The third gap of the optical superlattice −4 cos 2x − 3 cos 4x + 1.5 cos 6x

An atom on the infinite line has H = −d²/dx² + V with V = −4 cos 2x − 3 cos 4x + 1.5 cos 6x, of period π, in recoil units. Bound the gap between bands 3 and 4.

Bounds are rounded outwards (lower ones down, upper ones up). Percentages, and bounds on the gap for this V, come from the printed numbers.

V is even, so by Floquet theory gap n lies between the levels aₙ and bₙ that grow out of cos nx and sin nx. Here they are a₃ and b₃, of antiperiod π. Subdividing the period proves V ≥ v = −5.51, against −8.5 from the amplitudes alone.

a₃ is the second level among cos x, cos 3x, cos 5x, …, where
V cos x = −2 cos x − 3.5 cos 3x − 0.75 cos 5x + 0.75 cos 7x
V cos 3x = −3.5 cos x + 0.75 cos 3x − 2 cos 5x − 1.5 cos 7x + 0.75 cos 9x
V cos 5x = −0.75 cos x − 2 cos 3x − 2 cos 7x − 1.5 cos 9x + 0.75 cos 11x
Twice the mean of f(H − E)g, for f and g up to cos 5x, is the matrix

  [−1 − E, −3.5, −0.75]
  [−3.5, 9.75 − E, −2]
  [−0.75, −2, 25 − E]

At E = 10.59 its pivots in Gaussian elimination (exact in sign) are −11.6, 0.217 and −0.0398. As two are negative, min–max gives a₃ < 10.59. On the omitted waves H − E ≥ q² + v − E, where q ≥ 7 is the wave number. So the Schur complement is at least the matrix minus Σ uuᵀ/(q² + v − E), with u each wave's column of couplings. For the lower bound take E = 10.47:

omitted | u | denominator
cos 7x | (0.75, −1.5, −2) | 49 − 5.51 − 10.47 = 33.02
cos 9x | (0, 0.75, −1.5) | 81 − 5.51 − 10.47 = 65.02
cos 11x | (0, 0, 0.75) | 121 − 5.51 − 10.47 = 105.02

The entries that change are
(1, 1): −11.47 − 0.5625/33.02 ≈ −11.48704
(1, 2): −3.5 + 1.125/33.02 ≈ −3.46593
(1, 3): −0.75 + 1.5/33.02 ≈ −0.70457
(2, 2): −0.72 − 2.25/33.02 − 0.5625/65.02 ≈ −0.79679
(2, 3): −2 − 3/33.02 + 1.125/65.02 ≈ −2.07355
(3, 3): 14.53 − 4/33.02 − 2.25/65.02 − 0.5625/105.02 ≈ 14.36890

The pivots become −11.5, 0.249 and 0.502. As only one is negative, a₃ ≥ 10.47.

b₃ is the second level among sin x, sin 3x, sin 5x, …, where
V sin x = 2 sin x − 0.5 sin 3x − 2.25 sin 5x + 0.75 sin 7x
V sin 3x = −0.5 sin x − 0.75 sin 3x − 2 sin 5x − 1.5 sin 7x + 0.75 sin 9x
V sin 5x = −2.25 sin x − 2 sin 3x − 2 sin 7x − 1.5 sin 9x + 0.75 sin 11x
Up to sin 5x the matrix is

  [3 − E, −0.5, −2.25]
  [−0.5, 8.25 − E, −2]
  [−2.25, −2, 25 − E]

At E = 8.13 its pivots are −5.13, 0.169 and −0.936. As two are negative, b₃ < 8.13. For the lower bound take E = 8.02:

omitted | u | denominator
sin 7x | (0.75, −1.5, −2) | 49 − 5.51 − 8.02 = 35.47
sin 9x | (0, 0.75, −1.5) | 81 − 5.51 − 8.02 = 67.47
sin 11x | (0, 0, 0.75) | 121 − 5.51 − 8.02 = 107.47

The entries that change are
(1, 1): −5.02 − 0.5625/35.47 ≈ −5.035858
(1, 2): −0.5 + 1.125/35.47 ≈ −0.468283
(1, 3): −2.25 + 1.5/35.47 ≈ −2.207711
(2, 2): 0.23 − 2.25/35.47 − 0.5625/67.47 ≈ 0.158229
(2, 3): −2 − 3/35.47 + 1.125/67.47 ≈ −2.067904
(3, 3): 16.98 − 4/35.47 − 2.25/67.47 − 0.5625/107.47 ≈ 16.828646

The pivots become −5.04, 0.202 and 0.602. As only one is negative, b₃ ≥ 8.02.

So 2.34 ≤ a₃ − b₃ ≤ 2.57. With other numbers of waves in each sector:

waves | b₃ | a₃ | uncertainty/gap | time
2 | [7.96, 8.30] | [10.38, 10.79] | 31% | 2 ms
3 | [8.026, 8.122] | [10.47, 10.59] | 8.8% | 2 ms
4 | [8.0401, 8.0439] | [10.4946, 10.4976] | 0.28% | 2 ms
5 | [8.040393, 8.040412] | [10.494864, 10.494887] | 0.0017% | 2 ms
6 | [8.040393, 8.040406] | [10.494864, 10.494879] | 0.0011% | 2 ms
7 | [8.04039379, 8.04039389] | [10.49486499, 10.49486506] | 6.9×10⁻⁶% | 2 ms

The gap therefore lies in [2.45447110, 2.45447127].

Perturbatively, a₃ − b₃ is about twice the amplitude for scattering from wave number −3 to 3. Keeping only forward steps:
−3 → −1 → 1 → 3: (−2)×(−2)×(−2)/(8×8) ≈ −0.125
−3 → −1 → 3: (−2)×(−1.5)/8 ≈ 0.375
−3 → 1 → 3: (−1.5)×(−2)/8 ≈ 0.375
−3 → 3: 0.75
Twice their sum is about 2.75, which is 1.12 times the true value.

Changing one amplitude:

amplitude of cos 6x | a₃ − b₃
−1.5 | [−0.175, −0.174]
0 | [1.14, 1.15]
0.75 | [1.79, 1.80]
1.5 | [2.45, 2.46]
3 | [3.76, 3.77]
4.5 | [5.08, 5.09]

The change of sign proves that gap 3 closes for some amplitude between −1.5 and 0.